Ising model on the maple-leaf lattice, with J₁, J₁′, J₁″, J₂, J₂″ and h

The infinite maple-leaf lattice consists of the integer points (x, y) with x + 3y not divisible by 7, with metric R² = x² + xy + y². Each site has a spin σ = ±1, and H = Σ J σᵢσⱼ − Σ h σᵢ, counting each pair once, with couplings labelled by symmetry class.

class | R² | example | pairs per site
1 | 1 | (1,0) to (2,0) | 1
1′ | 1 | (1,0) to (0,1) | 1
1″ | 1 | (0,1) to (1,1) | 1/2
2 | 3 | (−1,0) to (0,1) | 1
2″ | 3 | (1,0) to (0,2) | 1/2

Bound the ground-state energy per site, E₀, for (J₁, J₁′, J₁″, J₂, J₂″, h) = (8, 7, −1, 2, 5, 32), (4, 4, 4, 1, −1, 15), (−6, 6, 3, 3, −3, 14), (10, 5, 11, −8, 5, 4), (12, 12, −9, 12, 5, 4) and (3, −1, 3, 3, −3, 12).

With spatial averages M = ⟨σ⟩ and C = ⟨σᵢσⱼ⟩, the energy per site is E = J₁C₁ + J₁′C₁′ + (1/2)J₁″C₁″ + J₂C₂ + (1/2)J₂″C₂″ − hM. An inequality that holds in every state of a small cluster can be averaged over all the cluster's symmetry images. That makes it a linear constraint on these moments in any configuration, periodic or not. Below, a, b, c, … are the values on a cluster's sites, in order, and brackets give the classes of their pairs. Each step adds a constraint that the last optimum violates, and minimizes E again. The steps were picked from a wider search, with the final certificate known.

For (8, 7, −1, 2, 5, 32), E = −32M + 8C₁ + 7C₁′ − (1/2)C₁″ + 2C₂ + (5/2)C₂″. Term by term, E ≥ −52 at the moments (M, C₁, C₁′, C₁″, C₂, C₂″) = (1, −1, −1, 1, −1, −1).
On the pair a (1,0), b (2,0) [in class 1], L₁ = ⟨(1−a)(1−b)⟩ = 1 − 2M + C₁ ≥ 0. It was −2 at the last optimum; now linear programming gives E ≥ −36 at (1, 1, −1, 1, −1, −1).
On (1,0), (0,1) [in class 1′], L₂ = ⟨(1−a)(1−b)⟩ = 1 − 2M + C₁′ ≥ 0. It was −2; now E ≥ −22 at (1, 1, 1, 1, −1, −1).
On (1,0), (0,2) [in class 2″], L₃ = ⟨(1−a)(1−b)⟩ = 1 − 2M + C₂″ ≥ 0. It was −2; now E ≥ −20 at (0, −1, −1, 1, −1, −1).
On the equilateral triangle a (1,−1), b (−1,0), c (0,1) [all pairs in class 2], ⟨(a+b+c)²⟩ = 3 + 6C₂ ≥ 1, as the sum is odd, so L₄ = 1 + 3C₂ ≥ 0. It was −2; now E ≥ −56/3 at (0, −1, −1, 1, −1/3, −1).
On (1,0), (0,1), (0,2) [bc in class 1; ab in 1′; ac in 2″], (a+b+c)² ≥ 1 gives L₅ = 1 + C₁ + C₁′ + C₂″ ≥ 0. It was −2; now E ≥ −53/3 at (1/3, −1/3, −1/3, 1, −1/3, −1/3).
On a (1,−1), b (1,0), c (2,0), d (0,1), e (1,1), add these lines, whose means follow the arrows:
  −(a + b + c + d) → −4M
  bc + ce → 2C₁
  ab + bd → 2C₁′
  −de → −C₁″
  ad → C₂
  ac → C₂″
Over 2⁵ states the least sum is −3, so L₆ = 3 − 4M + 2C₁ + 2C₁′ − C₁″ + C₂ + C₂″ ≥ 0. It was −4/3; now E ≥ −17 at (5/9, 1/9, 1/9, 1, −1/3, 1/9).
On (−1,0), (0,1) [in class 2], L₇ = ⟨(1−a)(1−b)⟩ = 1 − 2M + C₂ ≥ 0. It was −4/9, but (1/3, −1/3, −1/3, −1/3, −1/3, −1/3) still reaches −17.
On the rhombus a (1,0), b (0,1), c (1,1), d (0,2) [ac, bd in 1; ab, cd in 1′; bc in 1″; ad in 2″], ⟨(a+b+c+d−1)²⟩ = 5 − 8M + 4C₁ + 4C₁′ + 2C₁″ + 2C₂″ ≥ 1, so L₈ = 2 − 4M + 2C₁ + 2C₁′ + C₁″ + C₂″ ≥ 0. It was −4/3; now E ≥ −117/7 at (3/7, −1/7, −1/7, 3/7, −1/7, −1/7).
The certificate is E + 117/7 = (43/7)L₁ + (36/7)L₂ + (11/7)L₃ + (5/7)L₆ + (9/7)L₇ + (3/14)L₈, in which no term is negative. From above, a search of periodic cells suggests σ = −1 only where 3x − 5y ≡ 1, 2, 5, 6, 12, 18, 22, 24, 32, 34, 38, 44 mod 49 (42-site cell). Per cell 24 of 42, 24 of 42, 6 of 21, 24 of 42 and 12 of 21 pairs are antiparallel, which matches the optimum, so E₀ = −117/7.
Relative to the ordering energy (a uniformly random configuration’s energy minus this one’s), 117/7, the gap went 211%, 115%, 32%, 20%, 12%, 5.7%, 1.7%, 1.7%, 0, and dropping one constraint reopens it to 74% (L₁), 62% (L₂), 12% (L₃), 5.7% (L₆), 1.7% (L₇) or 1.7% (L₈). For general couplings the multipliers are (3J₁ − 4J₁′ − J₁″ − 4J₂ − 2J₂″ + 2h)/7 on L₁, (3J₁′ + 2h − 4J₁ − J₁″ − 4J₂ − 2J₂″)/7 on L₂, (5J₂″ + 2h − 4J₁ − 4J₁′ − J₁″ − 4J₂)/14 on L₃, (2J₁ + 2J₁′ − 3J₁″ + 2J₂ + J₂″ − h)/14 on L₆, (3J₁″ + 12J₂ + h − 2J₁ − 2J₁′ − J₂″)/14 on L₇ and (2J₁ + 2J₁′ + 4J₁″ + 2J₂ + J₂″ − h)/14 on L₈. Varying h alone, the proof holds for 21 ≤ h ≤ 35. Below 21 the structure is beaten by σ = −1 only where 2x − y ≡ 1, 5, 9, 13 mod 14 (12-site cell), with moments (1/3, −1/3, −1/3, 1/3, −1/3, 1/3).

For (4, 4, 4, 1, −1, 15), E = −15M + 4C₁ + 4C₁′ + 2C₁″ + C₂ − (1/2)C₂″. With L₁ to L₈, E ≥ −10 at (1/2, 0, 0, −1, 0, 1).
On (0,1), (1,1) [in class 1″], L₉ = ⟨(1−a)(1−b)⟩ = 1 − 2M + C₁″ ≥ 0. It was −1; now E ≥ −55/6 at (1/3, −1/3, −1/3, −1/3, −1/3, 1).
On the sites of L₆, add:
  −(a + b + d + e) → −4M
  be + ce → 2C₁
  ab + bd → 2C₁′
  de → C₁″
  ad → C₂
  −ac → −C₂″
Over 2⁵ states the least sum is −3, so L₁₀ = 3 − 4M + 2C₁ + 2C₁′ + C₁″ + C₂ − C₂″ ≥ 0. It was −4/3; now E ≥ −115/14 at (3/7, −1/7, −1/7, −1/7, −1/7, 3/7).
The certificate is E + 115/14 = (15/7)L₁ + (15/7)L₂ + (2/7)L₇ + (3/14)L₈ + (15/14)L₉ + (5/7)L₁₀. Take σ = −1 only at (2,−2), (4,−2), (−2,−1), (0,−1), (2,0), (−2,1), (0,1), (3,1), (−1,3), (2,3), (4,3), (0,4), with periods (7,0), (0,7) (42-site cell). Per cell 24 of 42, 24 of 42, 12 of 21, 24 of 42 and 6 of 21 pairs are antiparallel, which matches the optimum, so E₀ = −115/14.
Relative to the ordering energy, 115/14, the gap went 22%, 12%, 0, and dropping one constraint reopens it to 52% (L₁), 52% (L₂), 0.77% (L₇), 3.5% (L₈), 16% (L₉) or 12% (L₁₀). As C₁′ = −1/7 − (4/7)L₁ + (3/7)L₂ − (1/7)L₇ + (1/7)L₈ − (2/7)L₉ + (1/7)L₁₀, any configuration within ε of E₀ has −1/7 − (1/2)ε ≤ C₁′ ≤ −1/7 + (2/3)ε.

For (−6, 6, 3, 3, −3, 14), E = −14M − 6C₁ + 6C₁′ + (3/2)C₁″ + 3C₂ − (3/2)C₂″. With L₁ to L₁₀, E ≥ −16 at (0, 1, −1, −1, −1/3, 1).
On the sites of L₅, (a+b−c)² ≥ 1 gives L₁₁ = 1 − C₁ + C₁′ − C₂″ ≥ 0. It was −2; now E ≥ −41/3 at (1/3, 1, −1/3, −1/3, −1/3, −1/3).
On a (1,−1), b (2,−1), c (1,0), d (0,1), e (1,1), f (2,1), g (0,2), add:
  −(a + e + f + g) → −4M
  −(ab + ce) − 2dg → −4C₁
  2(ef + eg) + ac + cd → 6C₁′
  −(bc + de) → −2C₁″
  2fg + ad → 3C₂
  −cg → −C₂″
  be − cf → 0, in a further class 2′, with R² = 3
  bf − df → 0, in a further class 3′, with R² = 4
Over 2⁷ states the least sum is −6, so L₁₂ = 6 − 4M − 4C₁ + 6C₁′ − 2C₁″ + 3C₂ − C₂″ ≥ 0. It was −4/3; now E ≥ −13 at (1/2, 1, 0, 0, 0, 0).
The certificate is E + 13 = 2L₂ + (3/2)L₇ + (5/2)L₉ + L₁₁ + (1/2)L₁₂ + 3(1 − C₁). Take σ = −1 only at (0,−1), (5,0), (0,1), (0,2), (2,2), (3,2), with periods (6,−2), (2,4) (24-site cell). Per cell 0 of 24, 12 of 24, 6 of 12, 12 of 24 and 6 of 12 pairs are antiparallel, which matches the optimum, so E₀ = −13.
Relative to the ordering energy, 13, the gap went 23%, 5.1%, 0, and dropping one constraint reopens it to 15% (L₇), 13% (L₉), 6.2% (L₁₁) or 5.1% (L₁₂). Dropping just L₂ costs nothing. The simpler choice of σ = −1 only where x − 4y ≡ 1, 2, 5, 6, 10, 18 mod 21 (18-site cell) has moments (1/3, 1, 1/9, 1/9, −1/3, 1/9), so the certificate's nonzero terms are L₂ = 4/9 and L₉ = 4/9, and it lies 2·(4/9) + (5/2)·(4/9) = 2 above the lower bound.

For (10, 5, 11, −8, 5, 4), E = −4M + 10C₁ + 5C₁′ + (11/2)C₁″ − 8C₂ + (5/2)C₂″. With L₁ to L₁₂, E ≥ −24 at (−1/2, −1, −1, −1, 1, 1).
On (1,0), (0,1), (1,1) [ac in 1; ab in 1′; bc in 1″], (a+b+c)² ≥ 1 gives L₁₃ = 1 + C₁ + C₁′ + C₁″ ≥ 0. It was −2; now E ≥ −21 at (0, −1, 1, −1, 1, −1).
On (1,0), (2,0), (1,1) [all pairs in class 1], (a+b+c)² ≥ 1 gives L₁₄ = 1 + 3C₁ ≥ 0. It was −2; now E ≥ −53/3 at (0, −1/3, 1/3, −1, 1, −1).
On a (0,2), b (2,1), c (2,0), d (1,0) [cd in 1; bc in 1″; ab in 2; da in 2″], one of a = b, b ≠ c, c ≠ d, d ≠ a must fail. Their failure rates obey (1 − C₂)/2 + (1 + C₁″)/2 + (1 + C₁)/2 + (1 + C₂″)/2 ≥ 1, or L₁₅ = 2 + C₁ + C₁″ − C₂ + C₂″ ≥ 0. It was −4/3; now E ≥ −47/3 at (1/6, −1/3, 0, −2/3, 1, 0).
On a (1,0), b (2,0), c (0,1), d (1,1), e (2,1), f (−1,2), g (0,2), add:
  −(a + b + e + f) − 2(c + d) → −8M
  2(ad + bd + cf + cg) + ab + fg → 10C₁
  2ac + de + dg → 4C₁′
  3cd + 2be → 5C₁″
  −4eg → −4C₂
  3ag → 3C₂″
  bc + df − 2ae → 0, in class 2′
  af − bg → 0, in a further class 3, with R² = 4
Over 2⁷ states the least sum is −10, so L₁₆ = 10 − 8M + 10C₁ + 4C₁′ + 5C₁″ − 4C₂ + 3C₂″ ≥ 0. It was −2; now E ≥ −15 at (−1/6, −1/3, −1/3, −1/3, 1, −1/3).
On a (1,0), b (2,0), c (0,1), d (1,1), e (2,1), f (0,2), add:
  ab + ad + bd + cf → 4C₁
  ac + df → 2C₁′
  be + cd → 2C₁″
  −2ef → −2C₂
  2af → 2C₂″
  bc − ae → 0, in class 2′
Over 2⁶ states the least sum is −4, so L₁₇ = 2 + 2C₁ + C₁′ + C₁″ − C₂ + C₂″ ≥ 0. It was −2/3; now E ≥ −43/3 at (1/9, −1/3, −5/9, −1/9, 1, 1/3).
The certificate is E + 43/3 = 2L₁₃ + (1/3)L₁₄ + (1/2)L₁₆ + L₁₇ + 5(1 − C₂). Take σ = −1 only where x − 4y ≡ 1, 2, 4, 5, 8, 11, 16, 17, 20 mod 21 (18-site cell). Per cell 12 of 18, 6 of 18, 9 of 9, 0 of 18 and 3 of 9 pairs are antiparallel, and the moments are (0, −1/3, 1/3, −1, 1, 1/3), so E₀ = −43/3.
Relative to the ordering energy, 43/3, the gap went 67%, 47%, 23%, 9.3%, 4.7%, 0, and dropping one constraint reopens it to 9.3% (L₁₃), 4.7% (L₁₄), 4.7% (L₁₆) or 4.7% (L₁₇). The simpler choice of σ = −1 only where 2x − y ≡ 1, 2, 5, 6, 10, 11 mod 14 (12-site cell) has moments (0, −1/3, −1, 1/3, 1, 1/3), so the certificate's nonzero term is L₁₆ = 4/3, and it lies (1/2)·(4/3) = 2/3 above the lower bound.

For (12, 12, −9, 12, 5, 4), E = −4M + 12C₁ + 12C₁′ − (9/2)C₁″ + 12C₂ + (5/2)C₂″. With L₁ to L₁₇, E ≥ −65/3 at (−1/2, −1/3, −1, 1, −1/3, 1/3).
On (1,0), (−1,1), (0,1) [ac, bc in 1′; ab in 2], (a+b+c)² ≥ 1 gives L₁₈ = 1 + 2C₁′ + C₂ ≥ 0. It was −4/3; now E ≥ −52/3 at (0, −1/3, −1/3, 1, −1/3, −1/3).
On a (0,−1), b (1,−1), c (−1,0), d (1,0), e (2,0), f (−1,1), g (0,1), k (1,1), l (0,2), add:
  −(a + b + c + d + f + g) → −6M
  6ek + 3(de + dk) → 12C₁
  4fg + 3kl + ab + ac + bd + cf + dg → 12C₁′
  −9gk → −9C₁″
  4(bg + df) + ad + af + bc + cg → 12C₂
  3(be + dl) → 6C₂″
  3fl − 3eg → 0, in class 2′
  3el − 3bk → 0, in class 3
  ag + cd − 2bf → 0, in a further class 3″, with R² = 4
Over 2⁹ states the least sum is −21, so L₁₉ = 7 − 2M + 4C₁ + 4C₁′ − 3C₁″ + 4C₂ + 2C₂″ ≥ 0. It was −2/3; now E ≥ −50/3 at (1/9, −1/3, −1/3, 1, −1/3, 1/9).
The certificate is E + 50/3 = (4/3)L₄ + (1/2)L₆ + (7/3)L₁₄ + (7/2)L₁₈ + L₁₉ + (1 − C₁″). Take σ = −1 only where 2x − y ≡ 1, 2, 5, 9, 12, 13, 15, 20 mod 21 (18-site cell). Per cell 12 of 18, 12 of 18, 0 of 9, 12 of 18 and 4 of 9 pairs are antiparallel, which matches the optimum, so E₀ = −50/3.
Relative to the ordering energy, 50/3, the gap went 30%, 4.0%, 0, and dropping one constraint reopens it to 13% (L₄), 2.0% (L₆), 26% (L₁₄), 23% (L₁₈) or 4.0% (L₁₉). For general couplings the multipliers are (6J₂ + 2h − 3J₁′ − 4J₂″)/18 on L₄, (2h − J₂″)/6 on L₆, (J₁ − J₂″)/3 on L₁₄, (J₁′ − J₂″)/2 on L₁₈, (2J₂″ − h)/6 on L₁₉ and (h − 3J₁″ − 5J₂″)/6 on (1 − C₁″). Varying J₁′ alone, the proof holds for 5 ≤ J₁′ ≤ 20.

For (3, −1, 3, 3, −3, 12), E = −12M + 3C₁ − C₁′ + (3/2)C₁″ + 3C₂ − (3/2)C₂″. With L₁ to L₁₉, E ≥ −9 at (1/3, −1/3, 1, −1/3, −1/3, 1).
On the sites of L₅, (b+c−a)² ≥ 1 gives L₂₀ = 1 + C₁ − C₁′ − C₂″ ≥ 0. It was −4/3; now E ≥ −15/2 at (1/2, 0, 0, 0, 0, 1).
On a cluster of 9 sites, optimized weights (not listed), checked on all 2⁹ states, give L₂₁ = 28 − 42M + 16C₁ + 5C₁′ + 6C₁″ + 12C₂ − 9C₂″ ≥ 0. It was −2; now E ≥ −67/9 at (5/9, 1/9, 1/9, 1/9, 1/9, 1).
The certificate is E + 67/9 = (17/12)L₁ + (8/3)L₇ + (4/3)L₉ + (41/36)L₂₀ + (1/36)L₂₁ + (1/9)(1 − C₂″). Take σ = −1 only where 2x − y ≡ 1, 6, 12, 16 mod 21 (18-site cell). Per cell 8 of 18, 8 of 18, 4 of 9, 8 of 18 and 0 of 9 pairs are antiparallel, which matches the optimum, so E₀ = −67/9.
Relative to the ordering energy, 67/9, the gap went 21%, 0.75%, 0, and dropping one constraint reopens it to 11% (L₁), 48% (L₇), 34% (L₉), 19% (L₂₀) or 0.75% (L₂₁). As C₁″ = 1/9 − (7/6)L₁ − (2/3)L₇ + (2/3)L₉ + (5/18)L₂₀ + (1/18)L₂₁ − (7/9)(1 − C₂″), any configuration within ε of E₀ has 1/9 − 7ε ≤ C₁″ ≤ 1/9 + 2ε.

The searches whose results were kept took 1 s.